Cutting resorcinol into fragments: lower bounds in the Hubbard model

The molecule is C₆H₆O₂, with the SMILES Oc1cccc(O)c1. Its eight heavy atoms, numbered in that order, have one π orbital each, and the eight bonds are 1–2–…–7, 2–8 and 6–8. The Hamiltonian is H = −t Σ hᵢⱼ + Σ εᵢnᵢ + U Σ nᵢ↑nᵢ↓, where hᵢⱼ = Σσ (c†ᵢσ cⱼσ + h.c.) hops along a bond. Here t = 1 and U = 6, so energies are in units of t. The site energy εᵢ is −5 on oxygens 1 and 7, and 0 elsewhere.

We bound E₀, the lowest energy of this finite lattice model with 10 π electrons, using interacting pieces of at most six atoms.

Bounds are rounded outwards (lower ones down, upper ones up, after a tiny safety margin that can shift even round values). Gaps and percentages come from the printed numbers.

From above, the best determinant found, which breaks spin symmetry with |n↑ − n↓| up to 0.89, gives −10.335 and a Lanczos vector of spin 0 over 3136 determinants gives E₀ ≤ −11.054, with a hopping energy of −5.75. For a lower bound, put xᵢ = nᵢ − 1 and qᵢ = xᵢ²/2. Since Σxᵢ = 2, the on-site terms equal 6Σqᵢ − 5x₁ − 5x₇ − 4, and any multiple μ(Σxᵢ − 2) can be subtracted. If H is cut into pieces, E₀ is at least the sum of their lowest eigenvalues, each taken over all electron numbers N and spins S (Anderson's bound).

Start with the hexagons with linking pieces. A linking piece is a bond that those rings miss, with its neighbours if that makes at most six. Each term is shared equally among those of the three pieces that contain it. Here μ = 1.8, which leaves a constant of −0.4. Like pieces share a row.

piece | how many | N, S | energy ≥
−h₁₂ − 0.5(h₂₃ + h₂₈) + 6q₁ + 3(q₂ + q₃) + 2q₈ − 6.8x₁ − 0.9(x₂ + x₃) − 0.6x₈ | 2 | 5, 1/2 | −4.513
−0.5(h₂₃ + h₂₈ + h₅₆ + h₆₈) − (h₃₄ + h₄₅) + 3(q₂ + q₃ + q₅ + q₆) + 6q₄ + 2q₈ − 0.9(x₂ + x₃ + x₅ + x₆) − 1.8x₄ − 0.6x₈ | 1 | 7, 1/2 | −2.161

So E₀ ≥ −0.4 − 2×4.513 − 2.161 = −11.587. The pieces' ground states disagree: ⟨h₂₃⟩ is 0.61 in {2, 3, 4, 5, 6, 8} but 0.77 in {1, 2, 3, 8} (the symmetry-averaged trial state has 0.82), and ⟨q₃⟩ is 0.033 in {1, 2, 3, 8} but 0.156 in {2, 3, 4, 5, 6, 8} (the trial state has 0.066). Moving a little of a term to the piece where it contributes the higher energy raises the sum.

The next table tunes the shares, then adds a free-electron piece that spans the whole graph (its minimum is −Σ|one-electron levels|), and then lets overlapping pieces trade terms Sᵢ·Sⱼ, xᵢxⱼ and longer hops that cancel in the sum. Each entry has its own tuned μ. A piece that lies inside a larger one is dropped.

pieces | how many | atoms in each | equal | tuned | free piece | trades | gap/hopping energy | seconds
bonds | 8 | 2 | −14.885 | −14.398 | −14.095 | −14.095 | 53% | 0.7
stars (an atom and its neighbours) | 6 | 3–4 | −12.163 | −11.672 | −11.672 | −11.655 | 10% | 1.7
connected triples | 10 | 3 | −12.693 | −11.901 | −11.901 | −11.870 | 14% | 1.8
hexagons with linking pieces | 3 | 4–6 | −11.557 | −11.145 | −11.145 | −11.125 | 1.2% | 7.3
connected sets of four | 12 | 4 | −12.118 | −11.516 | −11.516 | −11.403 | 6.1% | 3.8
bonds with all their neighbours | 6 | 4–5 | −12.021 | −11.378 | −11.378 | −11.365 | 5.4% | 3.3

For the hexagons with linking pieces, the three steps remove 82%, 0% and 4% of the equal shares' gap.

Here is a whole certificate on the hexagons with linking pieces, with the shares from the column “trades” rounded. Here μ = 1.68, which leaves a constant of −0.64. Copies are images under the symmetry (1↔7, 2↔6, 3↔5). A piece's slack is its mean in the symmetry-averaged trial state less its bound.

piece | copies | N, S | energy ≥ | slack
−h₁₂ − 0.15h₂₃ − 0.19h₂₈ + 6q₁ + 2.02q₂ + 0.13q₃ + 0.15q₈ − 6.67x₁ − 0.19x₂ + 0.03x₂x₃ − 0.15x₂x₈ − 0.21x₃x₈ − 0.03S₂·S₈ + 0.1S₃·S₈ | 2 | 6, 0 | −4.009 | 0.023
−0.85(h₂₃ + h₅₆) − 0.81(h₂₈ + h₆₈) − (h₃₄ + h₄₅) + 3.98(q₂ + q₆) + 5.87(q₃ + q₅) + 6q₄ + 5.7q₈ − 1.49(x₂ + x₆) − 1.68(x₃ + x₄ + x₅ + x₈) − 0.03(x₂x₃ + x₅x₆) + 0.15(x₂x₈ + x₆x₈) + 0.21(x₃x₈ + x₅x₈) + 0.03(S₂·S₈ + S₆·S₈) − 0.1(S₃·S₈ + S₅·S₈) | 1 | 6, 0 | −2.456 | 0.032
−0.01(x₁ + x₇) | 1 | free | −0.021 | 0.002

So E₀ ≥ −0.64 − 2×4.009 − 2.456 − 0.021 = −11.135. The slacks of all copies add up to 0.080, which is this certificate's gap up to rounding, and 58% of that lies in the piece on {1, 2, 3, 8} and its image. The best entry in the table of all the cuts gives −11.125 ≤ E₀ ≤ −11.054.